Conserved strings in an Ising model with transverse fields on some sites on a graph of six sites and seven bonds

Each site has a spin ½ with Pauli matrices X, Y, Z, and a string is a product of these. Find the lowest eigenvalue E₀, and the next, of
  (a) H = Z₁Z₂ + Z₁Z₃ + Z₂Z₃ + 2Z₃Z₄ + Z₃Z₅ + 2Z₄Z₆ + 2Z₅Z₆ − 4X₂
  (b) H = −Z₁Z₂ − Z₁Z₃ − Z₂Z₃ − Z₃Z₄ − Z₃Z₅ − Z₄Z₆ − Z₅Z₆ − 2X₁ − X₆
  (c) H = −Z₁Z₂ − Z₁Z₃ − Z₂Z₃ − Z₃Z₄ − Z₃Z₅ − Z₄Z₆ − Z₅Z₆ − X₆

Lower bounds are rounded down. Percentages come from the rounded numbers as printed.

(a) A sum Σ aP of mutually anticommuting strings squares to Σ a², so it is at least −√(Σ a²). Splitting the terms into such groups,
  −4X₂ + Z₁Z₂ ≥ −√(16 + 1) = −√17
  Z₁Z₃ + Z₂Z₃ + 2Z₃Z₄ + Z₃Z₅ + 2Z₄Z₆ + 2Z₅Z₆ ≥ −9 (term by term)
and E₀ ≥ −9 − √17 ≥ −13.1232.

The independent strings q₁ = Z₁Z₃, q₂ = Z₃Z₄, q₃ = Z₃Z₅ and q₄ = Z₄Z₆ commute with each other and with every term, so each can be set to ±1. Since Z₂Z₃ = q₁·Z₁Z₂, Z₁Z₃ = q₁, Z₃Z₄ = q₂, Z₃Z₅ = q₃, Z₄Z₆ = q₄, Z₅Z₆ = q₂q₃q₄,
  H = q₁ + 2q₂ + q₃ + 2q₄ + 2q₂q₃q₄ + (1 + q₁)Z₁Z₂ − 4X₂.
Here Z₁Z₂ and X₂ anticommute. In a sector their sum is traceless, and gives a square root with either sign.

Each row is a sector. Its lowest level is the constant, if any, minus the length of each vector of coefficients.
q₁ q₂ q₃ q₄ | constant | coefficients of Z₁Z₂, X₂ | lowest level
+ + + + | 8 | (2, −4) | 8 − 2√5 ≈ 3.528
+ + + − | 0 | (2, −4) | −2√5 ≈ −4.472
+ + − + | 2 | (2, −4) | 2 − 2√5 ≈ −2.472
+ + − − | 2 | (2, −4) | 2 − 2√5 ≈ −2.472
+ − + + | 0 | (2, −4) | −2√5 ≈ −4.472
+ − + − | 0 | (2, −4) | −2√5 ≈ −4.472
+ − − + | 2 | (2, −4) | 2 − 2√5 ≈ −2.472
+ − − − | −6 | (2, −4) | −6 − 2√5 ≈ −10.472
− + + + | 6 | (0, −4) | 2
− + + − | −2 | (0, −4) | −6
− + − + | 0 | (0, −4) | −4
− + − − | 0 | (0, −4) | −4
− − + + | −2 | (0, −4) | −6
− − + − | −2 | (0, −4) | −6
− − − + | 0 | (0, −4) | −4
− − − − | −8 | (0, −4) | −12

Each choice of the q's and of the roots' signs holds two states. So E₀ = −12, with two states. The next level is −6 − 2√5, and the gap is 6 − 2√5 ≈ 1.5279. The first bound was 9.4% too low.

(b) Grouping the terms,
  −2X₁ − Z₁Z₂ ≥ −√(4 + 1) = −√5
  −X₆ − Z₄Z₆ ≥ −√(1 + 1) = −√2
  −Z₁Z₃ − Z₂Z₃ − Z₃Z₄ − Z₃Z₅ − Z₅Z₆ ≥ −5 (term by term)
and E₀ ≥ −5 − √2 − √5 ≥ −8.6503.

The independent strings q₁ = Z₂Z₃, q₂ = Z₃Z₄ and q₃ = Z₃Z₅ commute with each other and with every term, so each can be set to ±1. Since Z₁Z₃ = q₁·Z₁Z₂, Z₅Z₆ = q₂q₃·Z₄Z₆, Z₂Z₃ = q₁, Z₃Z₄ = q₂, Z₃Z₅ = q₃,
  H = −q₁ − q₂ − q₃ + (−1 − q₁)Z₁Z₂ − 2X₁ + (−1 − q₂q₃)Z₄Z₆ − X₆.
Here Z₁Z₂ and X₁ anticommute, and Z₄Z₆ and X₆ anticommute, while the two groups commute. In a sector both groups and their product are traceless, so each gives a square root with either sign.

q₁ q₂ q₃ | constant | coefficients of Z₁Z₂, X₁ | coefficients of Z₄Z₆, X₆ | lowest level
+ + + | −3 | (−2, −2) | (−2, −1) | −3 − 2√2 − √5 ≈ −8.064
+ + − | −1 | (−2, −2) | (0, −1) | −2 − 2√2 ≈ −4.828
+ − + | −1 | (−2, −2) | (0, −1) | −2 − 2√2 ≈ −4.828
+ − − | 1 | (−2, −2) | (−2, −1) | 1 − 2√2 − √5 ≈ −4.064
− + + | −1 | (0, −2) | (−2, −1) | −3 − √5 ≈ −5.236
− + − | 1 | (0, −2) | (0, −1) | −2
− − + | 1 | (0, −2) | (0, −1) | −2
− − − | 3 | (0, −2) | (−2, −1) | 1 − √5 ≈ −1.236

Each choice of the q's and of the roots' signs holds two states. So E₀ = −3 − 2√2 − √5 ≈ −8.0645, with two states. The next level is −3 − √5, and the gap is 2√2 ≈ 2.8284. The first bound was 7.3% too low.

(c) Grouping the terms,
  −X₆ − Z₄Z₆ ≥ −√(1 + 1) = −√2
  −Z₁Z₂ − Z₁Z₃ − Z₂Z₃ − Z₃Z₄ − Z₃Z₅ − Z₅Z₆ ≥ −6 (term by term)
and E₀ ≥ −6 − √2 ≥ −7.4143.

The independent strings q₁ = Z₁Z₂, q₂ = Z₁Z₃, q₃ = Z₃Z₄ and q₄ = Z₃Z₅ commute with each other and with every term, so each can be set to ±1. Since Z₅Z₆ = q₃q₄·Z₄Z₆, Z₁Z₂ = q₁, Z₁Z₃ = q₂, Z₂Z₃ = q₁q₂, Z₃Z₄ = q₃, Z₃Z₅ = q₄,
  H = −q₁ − q₂ − q₁q₂ − q₃ − q₄ + (−1 − q₃q₄)Z₄Z₆ − X₆.
Here Z₄Z₆ and X₆ anticommute. In a sector their sum is traceless, and gives a square root with either sign.

q₁ q₂ q₃ q₄ | constant | coefficients of Z₄Z₆, X₆ | lowest level
+ + + + | −5 | (−2, −1) | −5 − √5 ≈ −7.236
+ + + − | −3 | (0, −1) | −4
+ + − + | −3 | (0, −1) | −4
+ + − − | −1 | (−2, −1) | −1 − √5 ≈ −3.236
+ − + + | −1 | (−2, −1) | −1 − √5 ≈ −3.236
+ − + − | 1 | (0, −1) | 0
+ − − + | 1 | (0, −1) | 0
+ − − − | 3 | (−2, −1) | 3 − √5 ≈ 0.764
− + + + | −1 | (−2, −1) | −1 − √5 ≈ −3.236
− + + − | 1 | (0, −1) | 0
− + − + | 1 | (0, −1) | 0
− + − − | 3 | (−2, −1) | 3 − √5 ≈ 0.764
− − + + | −1 | (−2, −1) | −1 − √5 ≈ −3.236
− − + − | 1 | (0, −1) | 0
− − − + | 1 | (0, −1) | 0
− − − − | 3 | (−2, −1) | 3 − √5 ≈ 0.764

Each choice of the q's and of the roots' signs holds two states. So E₀ = −5 − √5 ≈ −7.2361, with two states. The next level is −4, and the gap is 1 + √5 ≈ 3.2361. The first bound was 2.5% too low.